Anticommuting sets for the Majorana–Hubbard model on a graph of eight sites and eight bonds

The γᵢ are Hermitian, with γᵢγⱼ + γⱼγᵢ = 2δᵢⱼ, and act on 16 states, of both fermion parities. A string is a Hermitian product such as iγ₁γ₂, and squares to 1. Enclose the lowest eigenvalue E₀ of
  (a) H = iγ₁γ₂ + iγ₂γ₃ + iγ₂γ₄ + iγ₃γ₅ + iγ₄γ₆ + iγ₅γ₇ + iγ₆γ₇ + iγ₇γ₈ − γ₁γ₂γ₄γ₆ + 2γ₂γ₃γ₅γ₇ − γ₃γ₅γ₇γ₈ − γ₄γ₅γ₆γ₇
  (b) H = iγ₁γ₂ − iγ₂γ₃ − iγ₂γ₄ − iγ₃γ₅ − iγ₄γ₆ + 3iγ₅γ₇ + 3iγ₆γ₇ + 3iγ₇γ₈ + 3γ₃γ₅γ₇γ₈

Bounds are rounded outwards (lower ones down, upper ones up). Percentages come from the rounded numbers as printed.

(a) Giving each term its own lowest eigenvalue, E₀ ≥ −13. These terms anticommute:
  iγ₁γ₂ with iγ₂γ₃, iγ₂γ₄, γ₂γ₃γ₅γ₇
  iγ₂γ₃ with iγ₂γ₄, iγ₃γ₅, γ₁γ₂γ₄γ₆, γ₃γ₅γ₇γ₈
  iγ₂γ₄ with iγ₄γ₆, γ₂γ₃γ₅γ₇, γ₄γ₅γ₆γ₇
  iγ₃γ₅ with iγ₅γ₇, γ₄γ₅γ₆γ₇
  iγ₄γ₆ with iγ₆γ₇
  iγ₅γ₇ with iγ₆γ₇, iγ₇γ₈
  iγ₆γ₇ with iγ₇γ₈, γ₁γ₂γ₄γ₆, γ₂γ₃γ₅γ₇, γ₃γ₅γ₇γ₈
  iγ₇γ₈ with γ₂γ₃γ₅γ₇, γ₄γ₅γ₆γ₇
  γ₁γ₂γ₄γ₆ with γ₂γ₃γ₅γ₇
  γ₂γ₃γ₅γ₇ with γ₃γ₅γ₇γ₈
A sum Σ aP of mutually anticommuting strings squares to Σ a², so it is at least −√(Σ a²). Splitting the terms into such groups,
  iγ₁γ₂ + iγ₂γ₃ + iγ₂γ₄ ≥ −√(1 + 1 + 1) = −√3
  iγ₃γ₅ + iγ₅γ₇ ≥ −√(1 + 1) = −√2
  2γ₂γ₃γ₅γ₇ + iγ₆γ₇ − γ₃γ₅γ₇γ₈ ≥ −√(4 + 1 + 1) = −√6
  −γ₄γ₅γ₆γ₇ + iγ₇γ₈ ≥ −√(1 + 1) = −√2
  iγ₄γ₆ − γ₁γ₂γ₄γ₆ ≥ −2 (term by term)
and E₀ ≥ −2 − 2√2 − √3 − √6 ≥ −9.0100.

Putting a = ⟨P⟩ gives Σ⟨P⟩² ≤ 1 on any such set. These inequalities can be added with weights, even where the sets overlap. The weighted sets
  4 × {iγ₁γ₂, iγ₂γ₃, iγ₂γ₄}
  3 × {iγ₂γ₄, iγ₄γ₆}
  4 × {iγ₆γ₇, γ₁γ₂γ₄γ₆, γ₂γ₃γ₅γ₇}
  4 × {iγ₃γ₅, γ₄γ₅γ₆γ₇}
  4 × {iγ₅γ₇, iγ₆γ₇, iγ₇γ₈}
  4 × {iγ₆γ₇, γ₂γ₃γ₅γ₇, γ₃γ₅γ₇γ₈}
add up to 4⟨iγ₁γ₂⟩² + 4⟨iγ₂γ₃⟩² + 7⟨iγ₂γ₄⟩² + 4⟨iγ₃γ₅⟩² + 3⟨iγ₄γ₆⟩² + 4⟨iγ₅γ₇⟩² + 12⟨iγ₆γ₇⟩² + 4⟨iγ₇γ₈⟩² + 4⟨γ₁γ₂γ₄γ₆⟩² + 8⟨γ₂γ₃γ₅γ₇⟩² + 4⟨γ₃γ₅γ₇γ₈⟩² + 4⟨γ₄γ₅γ₆γ₇⟩² ≤ 23. By Cauchy–Schwarz, with each squared coupling divided by its coefficient in that sum,
  ⟨H⟩² ≤ 23·(1/4 + 1/4 + 1/7 + 1/4 + 1/3 + 1/4 + 1/12 + 1/4 + 1/4 + 4/8 + 1/4 + 1/4) = 5911/84,
so E₀ ≥ −8.3887.

For an upper bound, start from the uniform mixture with iγ₂γ₃ = iγ₄γ₆ = iγ₅γ₇ = −1. With c = cos θ and s = sin θ, U = exp(iθG/2) has U†PU = cP + i·sPG if P anticommutes with G. Apply U in turn for
  G = iγ₂γ₈, c₁ = 24/25, s₁ = 7/25
  G = iγ₂γ₅, c₂ = 24/25, s₂ = −7/25
  G = iγ₄γ₇, c₃ = 24/25, s₃ = −7/25
  G = iγ₃γ₄, c₄ = 40/41, s₄ = 9/41
Only products of the fixed strings have nonzero means in the starting state, so ⟨iγ₁γ₂⟩ = ⟨iγ₇γ₈⟩ = ⟨γ₁γ₂γ₄γ₆⟩ = 0, ⟨iγ₂γ₃⟩ = −c₁c₂c₄ + s₂s₃s₄ = −22599/25625, ⟨iγ₂γ₄⟩ = −s₂s₃c₄ − c₁c₂s₄ = −7144/25625, ⟨iγ₃γ₅⟩ = c₁s₂c₄ + c₂s₃s₄ = −8232/25625, ⟨iγ₄γ₆⟩ = −c₃c₄ = −192/205, ⟨iγ₅γ₇⟩ = −c₂c₃ = −576/625, ⟨iγ₆γ₇⟩ = s₃ = −7/25, ⟨γ₂γ₃γ₅γ₇⟩ = −c₁c₃c₄ = −4608/5125, ⟨γ₃γ₅γ₇γ₈⟩ = s₁c₂c₃c₄ = 32256/128125, ⟨γ₄γ₅γ₆γ₇⟩ = c₂c₄ − c₁s₂s₃s₄ = 14376/15625. This gives ⟨H⟩ = −22599/25625 − 7144/25625 − 8232/25625 − 192/205 − 576/625 − 7/25 + 2·(−4608/5125) − 32256/128125 − 14376/15625 ≤ −6.5901.

Hence −8.3887 ≤ E₀ ≤ −6.5901, a gap of 27% of the trial energy's depth below the spectrum's mean (at 0). Numerically (uncertified) E₀ ≈ −6.6811, so the lower bound has 95% of the slack. In the numerical ground state the sets have Σ⟨P⟩² ≈ 0.92, 0.91, 0.93, 0.86, 0.92, 0.93. Equality in the bound would need, among other things, ⟨iγ₁γ₂⟩ ≈ −0.69, ⟨iγ₇γ₈⟩ ≈ −0.69 and ⟨γ₁γ₂γ₄γ₆⟩ ≈ 0.69, where that state has 0.16, −0.09 and 0.24.

(b) Term by term, E₀ ≥ −17. These terms anticommute:
  iγ₁γ₂ with iγ₂γ₃, iγ₂γ₄
  iγ₂γ₃ with iγ₂γ₄, iγ₃γ₅, γ₃γ₅γ₇γ₈
  iγ₂γ₄ with iγ₄γ₆
  iγ₃γ₅ with iγ₅γ₇
  iγ₄γ₆ with iγ₆γ₇
  iγ₅γ₇ with iγ₆γ₇, iγ₇γ₈
  iγ₆γ₇ with iγ₇γ₈, γ₃γ₅γ₇γ₈
Grouping the terms,
  −iγ₂γ₃ + 3γ₃γ₅γ₇γ₈ ≥ −√(1 + 9) = −√10
  −iγ₂γ₄ − iγ₄γ₆ ≥ −√(1 + 1) = −√2
  3iγ₅γ₇ + 3iγ₆γ₇ + 3iγ₇γ₈ ≥ −√(9 + 9 + 9) = −3√3
  iγ₁γ₂ − iγ₃γ₅ ≥ −2 (term by term)
and E₀ ≥ −2 − √2 − 3√3 − √10 ≥ −11.7727.

The weighted sets
  1 × {iγ₁γ₂, iγ₂γ₃, iγ₂γ₄}
  1 × {iγ₂γ₄, iγ₄γ₆}
  1 × {iγ₃γ₅, iγ₅γ₇}
  4 × {iγ₅γ₇, iγ₆γ₇, iγ₇γ₈}
  1 × {iγ₂γ₃, γ₃γ₅γ₇γ₈}
  2 × {iγ₆γ₇, γ₃γ₅γ₇γ₈}
add up to ⟨iγ₁γ₂⟩² + 2⟨iγ₂γ₃⟩² + 2⟨iγ₂γ₄⟩² + ⟨iγ₃γ₅⟩² + ⟨iγ₄γ₆⟩² + 5⟨iγ₅γ₇⟩² + 6⟨iγ₆γ₇⟩² + 4⟨iγ₇γ₈⟩² + 3⟨γ₃γ₅γ₇γ₈⟩² ≤ 10. By Cauchy–Schwarz,
  ⟨H⟩² ≤ 10·(1 + 1/2 + 1/2 + 1 + 1 + 9/5 + 9/6 + 9/4 + 9/3) = 251/2,
so E₀ ≥ −√502/2 ≥ −11.2027.

For an upper bound, start from the state with iγ₁γ₂ = iγ₃γ₅ = iγ₇γ₈ = −1, iγ₄γ₆ = 1. Apply U in turn for
  G = iγ₅γ₈, c₁ = 3/5, s₁ = 4/5
  G = iγ₄γ₇, c₂ = 12/13, s₂ = 5/13
  G = iγ₁γ₄, c₃ = 15/17, s₃ = 8/17
  G = iγ₁γ₃, c₄ = 24/25, s₄ = 7/25
Then ⟨iγ₁γ₂⟩ = −c₃c₄ = −72/85, ⟨iγ₂γ₃⟩ = c₃s₄ = 21/85, ⟨iγ₂γ₄⟩ = s₃ = 8/17, ⟨iγ₃γ₅⟩ = −c₁c₄ + s₁s₂s₃s₄ = −14792/27625, ⟨iγ₄γ₆⟩ = c₂c₃ = 180/221, ⟨iγ₅γ₇⟩ = −s₁c₂ = −48/65, ⟨iγ₆γ₇⟩ = −s₂ = −5/13, ⟨iγ₇γ₈⟩ = −c₁c₂ = −36/65, ⟨γ₃γ₅γ₇γ₈⟩ = −c₂c₄ = −288/325. This gives ⟨H⟩ = −72/85 − 21/85 − 8/17 + 14792/27625 − 180/221 + 3·(−48/65) + 3·(−5/13) + 3·(−36/65) + 3·(−288/325) ≤ −9.5329.

Hence −11.2027 ≤ E₀ ≤ −9.5329, a gap of 18% of the trial energy's depth below the spectrum's mean (at 0). Numerically E₀ ≈ −9.5616, so the lower bound has 98% of the slack. In the ground state the sets have Σ⟨P⟩² ≈ 1.00, 0.90, 0.82, 1.00, 0.86, 0.91. Equality in the bound would need, among other things, ⟨iγ₃γ₅⟩ ≈ 0.89, ⟨iγ₇γ₈⟩ ≈ −0.67 and ⟨iγ₆γ₇⟩ ≈ −0.45, where that state has −0.46, −0.50 and −0.37.